Charge transfer with three strictly correlated electrons on 8 sites of a triangular lattice

A finite lattice model has three electrons, at most one per site. Along two unit vectors at 60°, the sites are A (1,0), B (0,1), C (0,2), D (0,3), E (5,0), F (4,1), G (4,2), H (5,2):

   A       E
  B       F
   C       G H
    D

The Coulomb pair energy 120/r is rounded to w = 120, 69, 60, 45, 35, 33, 30, 28, 26, 24, 23, 22 at squared distances r² = 1, 3, 4, 7, 12, 13, 16, 19, 21, 25, 28, 31. For 0 ≤ x ≤ 0.7 the mean occupations are ρ = A 0.3, B 0.4, C 0.7 − x, D 0.8 − x, E x, F 0.3, G 0.4, H 0.1 + x. A plan is a mixture of configurations (lists of occupied sites) with these means, and V(x) is the least mean repulsion of any plan.

The pair energies are
    B   C   D  E   F   G   H
A 120  69  45 30  33  28  23
B     120  60 26  30  26  22
C         120 28  33  30  24
D             28  35  33  26
E                120  69  60
F                    120  69
G                        120

Lower bounds. For a potential u on the sites, let c be the least of repulsion minus summed u over the 56 configurations. Averaging over a plan gives V(x) ≥ c + Σ u_i ρ_i(x), a line of slope u_E + u_H − u_C − u_D. Each u below is optimal at the stated x, and a configuration that attains c is in brackets.
1. At x = 0, u = (64, 113, 176, 119, 6, 18, 12, 0) has c = 234 − 359 = −125 (ACD) and Σuρ = 293 − 289x, so V ≥ 168 − 289x.
2. At x = 0.7, u = (4, 0, 4, 6, 82, 95, 141, 128) has c = 125 − 227 = −102 (AFH) and Σuρ = 106.5 + 200x, so V ≥ 4.5 + 200x.
3. Lines 1 and 2 cross at x ≈ 0.33, where u = (8, 21, 25, 4, 6, 19, 13, 0) has c = 127 − 46 = 81 (ACG) and Σuρ = 42.4 − 23x, so V ≥ 123.4 − 23x.
4. Lines 1 and 3 cross at x ≈ 0.17, where u = (9, 22, 85, 64, 6, 18, 12, 0) has c = 127 − 106 = 21 (ACG) and Σuρ = 132.4 − 143x, so V ≥ 153.4 − 143x.
5. Lines 2 and 3 cross at x ≈ 0.53, where u = (4, 0, 4, 6, 25, 38, 84, 71) has c = 106 − 94 = 12 (ADG) and Σuρ = 60.9 + 86x, so V ≥ 72.9 + 86x.
6. Lines 3 and 4 cross at x = 0.25, where u = (7, 20, 25, 4, 4, 18, 12, 0) has c = 127 − 44 = 83 (ACG) and Σuρ = 41 − 25x, so V ≥ 124 − 25x.
7. Lines 3 and 5 cross at x ≈ 0.46, where u = (4, 0, 4, 6, 25, 38, 31, 18) has c = 113 − 48 = 65 (ADF) and Σuρ = 34.4 + 33x, so V ≥ 99.4 + 33x.
8. Lines 4 and 6 cross at x ≈ 0.25, where u = (7, 20, 83, 62, 4, 18, 12, 0) has c = 127 − 102 = 25 (ACG) and Σuρ = 128 − 141x, so V ≥ 153 − 141x.
9. Lines 3 and 7 cross at x ≈ 0.43, where u = (0, 12, 16, 18, 21, 34, 27, 14) has c = 113 − 52 = 61 (ADF) and Σuρ = 52.8 + x, so V ≥ 113.8 + x.

Upper bounds. At both ends, and wherever the highest line changes, a plan attains it:
x = 0: 0.2 ACD + 0.2 BDG + 0.2 CDF + 0.1 ACG + 0.1 BCG + 0.1 BDF + 0.1 CDH costs 0.2·234 + 0.2·119 + 0.2·188 + 0.1·127 + 0.1·176 + 0.1·125 + 0.1·170 = 168.
Lines 1 and 4, x = 14.6/146 = 0.1: 0.3 ACG + 0.3 BDF + 0.2 CDH + 0.1 BDG + 0.1 CDE costs 0.3·127 + 0.3·125 + 0.2·170 + 0.1·119 + 0.1·176 = 139.1.
Lines 4 and 8, x = 0.4/2 = 0.2: 0.3 BDF + 0.2 ACG + 0.2 CEH + 0.1 ADG + 0.1 BDG + 0.1 CDH costs 0.3·125 + 0.2·127 + 0.2·112 + 0.1·106 + 0.1·119 + 0.1·170 = 124.8.
Lines 8 and 6, x = 29/116 = 0.25: 0.25 BDF + 0.25 CEH + 0.15 ACG + 0.15 BDG + 0.1 ADG + 0.05 ADH + 0.05 CFH costs 0.25·125 + 0.25·112 + 0.15·127 + 0.15·119 + 0.1·106 + 0.05·94 + 0.05·126 = 117.75.
Lines 6 and 3, x = 0.6/2 = 0.3: 0.3 CEH + 0.2 ADG + 0.2 BDF + 0.1 ACG + 0.1 BDG + 0.1 BFH costs 0.3·112 + 0.2·106 + 0.2·125 + 0.1·127 + 0.1·119 + 0.1·121 = 116.5.
Lines 3 and 9, x = 9.6/24 = 0.4: 0.3 ADG + 0.3 CEH + 0.2 BFH + 0.1 BDF + 0.1 BEG costs 0.3·106 + 0.3·112 + 0.2·121 + 0.1·125 + 0.1·121 = 114.2.
Lines 9 and 7, x = 14.4/32 = 0.45: 0.25 ADG + 0.25 BFH + 0.25 CEH + 0.15 BEG + 0.05 ADF + 0.05 DEH costs 0.25·106 + 0.25·121 + 0.25·112 + 0.15·121 + 0.05·113 + 0.05·114 = 114.25.
Lines 7 and 5, x = 26.5/53 = 0.5: 0.2 ADG + 0.2 BEG + 0.2 BFH + 0.2 CEH + 0.1 AFH + 0.1 DEH costs 0.2·106 + 0.2·121 + 0.2·121 + 0.2·112 + 0.1·125 + 0.1·114 = 115.9.
Lines 5 and 2, x = 68.4/114 = 0.6: 0.3 BEG + 0.2 AFH + 0.2 DEH + 0.1 AGH + 0.1 BFH + 0.1 CEH costs 0.3·121 + 0.2·125 + 0.2·114 + 0.1·171 + 0.1·121 + 0.1·112 = 124.5.
x = 0.7: 0.3 AFH + 0.2 BEG + 0.2 BEH + 0.2 EGH + 0.1 DEH costs 0.3·125 + 0.2·121 + 0.2·108 + 0.2·249 + 0.1·114 = 144.5.
Mixing neighbouring plans attains it in between, so V is exact throughout. Its greatest sag below its end-to-end chord is 41.86, and relative to that the largest gap was 106% with 2 lines, 24% with 3, 18% with 4, 4.6% with 5 or 6 and 1.6% with 7 or 8.

At a kink two potentials are optimal, so their difference stops a combination of counts n from fluctuating:
x | slope | in every optimal plan
0.1 | −289 → −143 | 91n(BC) + 55n(AD) = 146
0.2 | −143 → −141 | n(FGH) = 1
0.25 | −141 → −25 | n(CD) = 1
0.3 | −25 → −23 | n(E) − n(CDH) = −1
0.4 | −23 → 1 | n(EF) − 22n(A) − 23n(BC) = −22, and also n(ABC) = 1
0.45 | 1 → 33 | n(BCD) = 1
0.5 | 33 → 86 | n(GH) = 1
0.6 | 86 → 200 | n(EFGH) = 2
For any bias b between −289 and −143, V(x) − bx is least at x = 0.1.